Is there a gap in a qutrit chain with the moves 01 ↔ 02 and 11 ↔ 22?

Each site of an infinite chain has the states |0⟩, |1⟩, |2⟩, and H = Σhᵢ, where hᵢ acts on 2 consecutive sites as P₁ + P₂ + P₃, with orthogonal projectors on
P₁: 2|01⟩ − 3|02⟩
P₂: 2|11⟩ + 3|22⟩
P₃: |00⟩
Bound Δ, the infimum of the positive spectrum over all finite defects and domain walls between zero-energy states.

Lower bounds on the levels εₘ are rounded down.

The moves conserve the count N(1) + N(2). Up to period 3, the repeating pattern on which no term acts is 12.

On 3 sites, h₁+h₂ splits the strings on which it acts into connected classes:
000: 2
001 002: [[17,−6], [−6,22]]/13, eigenvalues 1, 2
010 020 (and 3 more with this spectrum): [[4,−6], [−6,9]]/13, eigenvalues 0, 1
011 012 021 022: [[8,0,−6,6], [0,4,0,−6], [−6,0,9,0], [6,−6,0,18]]/13, characteristic polynomial x(x − 1)(169x² − 338x + 72), eigenvalues 0, (13 − √97)/13, 1, (13 + √97)/13
100 (and 1 more with this spectrum): 1
111 122 221: [[8,6,6], [6,9,0], [6,0,9]]/13, eigenvalues 0, 9/13, 17/13
112 211 222: [[4,0,6], [0,4,6], [6,6,18]]/13, eigenvalues 0, 4/13, 22/13

Lower bounds. Let εₘ be the least nonzero level of m consecutive terms with open ends. Terms more than 1 apart commute, so their products are ≥ 0, and ‖h‖ ≤ 1. Squaring the block and adding its translates, as Knabe did, then gives Δ ≥ (mεₘ − 1)/(m − 1), which no length below makes positive. A semidefinite program also looks for a γ for which H² − γH splits into positive m-term pieces and positive distant products, so Δ ≥ γ.
m | largest matrix | εₘ ≥ | in the class of | unknowns in the program | γ | seconds
2 | 4 | 0.2423 | 011 | 3 | fails (≈ −0.38) | 0.02
3 | 8 | 0.1177 | 0111 | 22 | fails (≈ −0.038) | 0.04
4 | 16 | 0.0647 | 01111 | 128 | none | 0.1
5 | 32 | 0.0430 | 011111 | – | not run | 0.1
6 | 64 | 0.0290 | 0111111 | – | not run | 0.2
7 | 128 | 0.0219 | 01111111 | – | not run | 0.5
8 | 256 | 0.0164 | 011111111 | – | not run | 1

Upper bounds. H maps a finite defect in such patterns only to other shapes and positions of it, and any positive level among these is at least Δ (z is the Bloch phase per step, tried at ±1). A search of hundreds of defects for low levels gave this example:
- …1212 2 2121… and …2121 1 1212… form a closed class, which travels in steps of 2. On it 13H = [[18,6+6z⁻¹], [6+6z,8]]. Its rank is 1 at z = 1, with null vector (2, −3), but 2 at z = −1. So a band rises continuously from zero, as about 0.43 times the squared change in wave number.

Hence Δ = 0, and no block of any length could give a positive bound.